Two-sided bounds on the ionization energies of HSiF

HSiF lies in the yz plane, with z pointing from Si to F and H on the +y side. It has Si–H = 1.55 Å, Si–F = 1.64 Å and ∠HSiF = 97°. Ĥ is the Coulomb Hamiltonian of 12 electrons (12 more are frozen) in 9 orbitals: 6a′² 7a′² 8a′² 2a″² 9a′² 10a′² of Hartree–Fock (RHF) in cc-pVDZ, and the 3 virtual combinations closest to the STO-3G space. Its rounded integrals define a finite-basis problem, not the continuum one. Energies are in eV, with totals counted from E(RHF) = −388.948 Eh. The Fock levels are 6a′ −42.89 (91% on F), 7a′ −20.28 (66% on F), 8a′ −17.90 (90% on F), 2a″ −17.44 (95% on F), 9a′ −15.27 (40% on Si), 10a′ −9.58 (73% on Si), 3a″ 3.47 (95% on Si), 11a′ 9.96 (80% on Si) and 12a′ 12.28 (62% on Si). Percentages are uncertified weights of orbitals on atoms and, below, of vectors in excitations i → a of the RHF determinant (only the largest are listed).

ψ is the lowest of 1316 ¹A′ states (in Cs). Bound the vertical ionization energies I₁ ≤ I₂ ≤ …, counted within each symmetry, to ²A′ and ²A″ states of HSiF⁺ in the same orbitals, with trial spaces of up to n + 1 holes and n particles (1h, 2h1p, …) and sharp floors under higher levels. Bounds are rounded outwards. Widths are taken from the printed bounds; other table entries, intermediate steps and diagnostics use unrounded values.

As exceptions, the intervals for I + ε and comparisons between bounds come from the printed numbers. In the tables, the Ritz value θ₁ is an upper bound, and so is rounded up.

A converged Temple bound fixes ψ's energy at −1.2176. Counted from there, Ritz values θ_j are upper bounds on I_j. Let W be the Gram matrix of their residuals, with W₁₁ = σ₁². Let β_m be level m + 1, rounded down after an untimed diagonalization and proved by a Cholesky factorization, so that I_(m+1) ≥ β_m. If θ_m < β_m, the eigenvalues of the m×m matrix θ_j δ_jk − W_jk/√((β_m − θ_j)(β_m − θ_k)) are lower bounds on I₁ to I_m (Lehmann; Temple for m = 1).

²A′ has 3080 states, beginning with 94% 10a′ hole, 86% 9a′ hole, 83% 8a′ hole and 45% 2a″ 10a′ → 3a″, and β₁ = 14.22, β₂ = 15.82 and β₃ = 17.97. The bare 10a′ hole has θ = 9.585 + 1.218, and 28% of its variance is from 2h1p terms; its largest part is 6.5% 9a′² 10a′ → 12a′². At 3h2p, θ₁ = 9.335, θ₂ = 14.336, W₁₁ = 3.606, W₂₂ = 5.836 and |W₁₂| = 0.7896. Temple gives I₁ ≥ 9.335 − 3.606/(14.22 − 9.335) ≈ 8.59. For m = 2 the diagonal is 9.335 − 3.606/6.485 = 8.78 and 14.336 − 5.836/1.484 = 10.40, and the coupling 0.7896/√(6.485×1.484) = 0.255, so I₁ ≥ 8.74 and I₂ ≥ 10.44.
space | size | ms | θ₁ | σ₁ | I₁ ≥ (m = 1) | I₁ ≥ (m = 2) | I₁ ≥ (m = 3) | I₂ without β₁ | I₃ without β₂
1h | 5 | 39 | 10.81 | 6.97 | −3.41 | – | – | ≤ 16.49 | ≤ 19.13
2h1p | 67 | 39 | 10.26 | 6.29 | 0.26 | −42.98 | −9.00 | [3.14, 15.24] | [5.31, 16.82]
3h2p | 422 | 65 | 9.34 | 1.90 | 8.59 | 8.74 | 8.91 | [12.50, 14.34] | [12.89, 15.95]
4h3p | 1322 | 410 | 9.292 | 0.898 | 9.127 | 9.167 | 9.198 | [13.95, 14.25] | [15.34, 15.84]
5h4p | 2411 | 2900 | 9.2814 | 0.169 | 9.2755 | 9.2769 | 9.2780 | [14.215, 14.230] | [15.789, 15.822]
6h5p | 2965 | 6700 | 9.2812 | 0.0237 | 9.2809 | 9.2810 | 9.2810 | [14.2288, 14.2292] | [15.8199, 15.8210]
At 4h3p, m = 3 is 1.8 times as tight as Temple. At 2h1p, m = 2 is 5.3 times looser than Temple.

²A″ has 2968 states, beginning with 87% 10a′² → 3a″, 86% 2a″ hole, 59% 9a′ 10a′ → 3a″ and 65% 8a′ 10a′ → 3a″, and β₁ = 15.57, β₂ = 17.85 and β₃ = 18.55. The bare 2a″ hole has θ = 17.442 + 1.218, and 62% of its variance is from 2h1p terms; its largest part is 11% 2a″ 9a′ → 12a′. At 4h3p, Temple gives I₁ ≥ 13.614 − 1.248²/(15.57 − 13.614) ≈ 12.81.
space | size | ms | θ₁ | σ₁ | I₁ ≥ (m = 1) | I₁ ≥ (m = 2) | I₁ ≥ (m = 3) | I₂ without β₁
1h | 1 | 13 | 18.66 | 10.1 | – | – | – | –
2h1p | 47 | 43 | 14.81 | 6.39 | −38.75 | −2.89 | – | [1.41, 16.50]
3h2p | 382 | 52 | 14.13 | 4.98 | −2.99 | 7.47 | −49.92 | [12.81, 15.69]
4h3p | 1282 | 380 | 13.62 | 1.25 | 12.81 | 13.24 | 13.29 | [15.19, 15.59]
5h4p | 2335 | 3600 | 13.597 | 0.427 | 13.503 | 13.553 | 13.558 | [15.549, 15.573]
6h5p | 2873 | 6100 | 13.5941 | 0.0612 | 13.5921 | 13.5931 | 13.5932 | [15.5714, 15.5721]
At 3h2p, m = 2 is 2.6 times as tight as Temple.

The best bounds, including those from β, compare with Koopmans' theorem (ε is the Fock level, as rounded) as follows, for the distinct tabulated levels enclosed to within 2 eV:
state | largest part | I | width/I | Koopmans' −ε | I + ε
1 ²A′ | 94% 10a′ hole | [9.2810, 9.2812] | 0.0022% | 9.58 | [−0.2990, −0.2988]
1 ²A″ | 87% 10a′² → 3a″ | [13.5932, 13.5941] | 0.0066% | – | –
2 ²A′ | 86% 9a′ hole | [14.2288, 14.2292] | 0.0028% | 15.27 | [−1.0412, −1.0408]
2 ²A″ | 86% 2a″ hole | [15.5714, 15.5721] | 0.0045% | 17.44 | [−1.8686, −1.8679]
3 ²A′ | 83% 8a′ hole | [15.82, 15.8210] | 0.0063% | 17.90 | [−2.0800, −2.0790]